Anticommutation bounds for the XY model in a field on a polyhedron of 6 triangles and 3 quadrilaterals

With Pauli matrices X, Y, Z on 8 sites, H is the sum of
2XᵢXⱼ − YᵢYⱼ on i–j = 1–2, 1–4, 1–6, 2–3, 2–7, 3–4, 3–8, 4–5, 4–6, 4–8, 5–6, 5–8, 6–7, 6–8, 7–8
−Zᵢ on every site
Bound its lowest eigenvalue E₀.

Bounds, including those on the stars' eigenvalues, are rounded outwards (lower ones down, upper ones up). Percentages come from the printed bounds.

The 38 terms alone give E₀ ≥ −15×2 − 23×1 = −53. If strings P anticommute in pairs, (Σ cP)² = Σ c². Split H into such groups, and add up their minima:
  2X₁X₂ − Y₂Y₇ − Z₂ ≥ −√6
  −Y₁Y₂ + 2X₁X₄ − Z₁ ≥ −√6
  −Y₁Y₄ + 2X₃X₄ ≥ −√5
  2X₁X₆ − Y₆Y₈ − Z₆ ≥ −√6
  −Y₁Y₆ + 2X₅X₆ ≥ −√5
  2X₂X₃ − Y₃Y₈ − Z₃ ≥ −√6
  −Y₂Y₃ + 2X₂X₇ ≥ −√5
  −Y₃Y₄ + 2X₄X₆ ≥ −√5
  2X₃X₈ − Y₇Y₈ ≥ −√5
  2X₄X₅ − Y₄Y₈ − Z₄ ≥ −√6
  −Y₄Y₅ + 2X₅X₈ − Z₅ ≥ −√6
  −Y₄Y₆ + 2X₆X₈ ≥ −√5
  2X₄X₈ − Y₅Y₈ − Z₈ ≥ −√6
  −Y₅Y₆ + 2X₆X₇ ≥ −√5
  −Y₆Y₇ + 2X₇X₈ − Z₇ ≥ −√6
So E₀ ≥ −8×√6 − 7×√5 ≥ −35.249.

Halving some terms between two groups does better:
  2X₁X₂ − Y₁Y₄ − 0.5Z₁ ≥ −√5.25
  −Y₁Y₂ + 2X₁X₆ − 0.5Z₁ ≥ −√5.25
  2X₁X₄ − Y₄Y₈ − 0.5Z₄ ≥ −√5.25
  −Y₁Y₆ + 2X₅X₆ − 0.5Z₆ ≥ −√5.25
  2X₂X₃ − Y₂Y₇ − Z₂ ≥ −√6
  −Y₂Y₃ + 2X₃X₄ − 0.5Z₃ ≥ −√5.25
  2X₂X₇ − Y₇Y₈ − 0.5Z₇ ≥ −√5.25
  −Y₃Y₄ + 2X₃X₈ − 0.5Z₃ ≥ −√5.25
  −Y₃Y₈ + 2X₆X₈ − 0.5Z₈ ≥ −√5.25
  2X₄X₅ − Y₅Y₈ − 0.5Z₅ ≥ −√5.25
  −Y₄Y₅ + 2X₄X₆ − 0.5Z₄ ≥ −√5.25
  −Y₄Y₆ + 2X₆X₇ − 0.5Z₆ ≥ −√5.25
  2X₄X₈ − Y₆Y₈ − 0.5Z₈ ≥ −√5.25
  −Y₅Y₆ + 2X₅X₈ − 0.5Z₅ ≥ −√5.25
  −Y₆Y₇ + 2X₇X₈ − 0.5Z₇ ≥ −√5.25
So E₀ ≥ −14×√5.25 − √6 ≥ −34.528.

Or split H into stars, each with the field on a site and half of each of its bonds. Their lowest eigenvalues are at least −3.384 for {1,2,3,5,7} and −5.265 for {4,6,8}, so E₀ ≥ −32.715.

From above, take a stabilizer state with X₁X₂ = X₁X₄ = X₁X₆ = X₂X₃ = X₂X₇ = X₃X₈ = X₄X₅ = −1. Then X₃X₄ = X₁X₂·X₁X₄·X₂X₃ = −1, X₅X₆ = X₁X₄·X₁X₆·X₄X₅ = −1, X₅X₈ = X₁X₂·X₁X₄·X₂X₃·X₃X₈·X₄X₅ = −1, X₆X₇ = X₁X₂·X₁X₆·X₂X₇ = −1, X₇X₈ = X₂X₃·X₂X₇·X₃X₈ = −1, X₄X₆ = X₁X₄·X₁X₆ = +1 (frustrated), X₄X₈ = X₁X₂·X₁X₄·X₂X₃·X₃X₈ = +1 (frustrated) and X₆X₈ = X₁X₂·X₁X₆·X₂X₃·X₃X₈ = +1 (frustrated). The other 23 terms average 0, as each anticommutes with one of these (Y₁Y₂ with X₁X₄, Y₁Y₄ with X₁X₂, Y₁Y₆ with X₁X₂, Y₂Y₃ with X₁X₂, Y₂Y₇ with X₁X₂, Y₃Y₄ with X₁X₄, Y₃Y₈ with X₂X₃, Y₄Y₅ with X₁X₄, …). So E₀ ≤ −12×2 + 3×2 = −18.

Diagonalization certifies −22.56387 ≤ E₀ ≤ −22.56386. Relative to that upper bound, the groups are 53% off, the stars 45% and the stabilizer state 20%. A moment bound minimizes ⟨H⟩ requiring only ⟨O†O⟩ ≥ 0, for O in the span of 1 and:
  the 24 single Paulis (31 moments after symmetry): E₀ ≥ −33.115, 47% off
  the 38 terms, knowing only which anticommute (Lovász): E₀ ≥ −34.482, 53% off
  the terms, with their true products (114 moments): E₀ ≥ −24.582, 8.9% off
  + all strings on a site or bond (325 moments, 0.3 s): E₀ ≥ −22.879, 1.4% off
  + products of touching terms (635 moments, 2 s): E₀ ≥ −22.5704, 0.029% off
  + products of any two terms (1706 moments, 87 s): E₀ ≥ −22.56387, <0.001% off

Uncertified means of each type of term:
term | Lovász | last relaxation | a ground state
XX | −0.870 | −0.402 | −0.402
YY | 0.435 | 0.491 | 0.491
Z | 0.232 | 0.396 | 0.396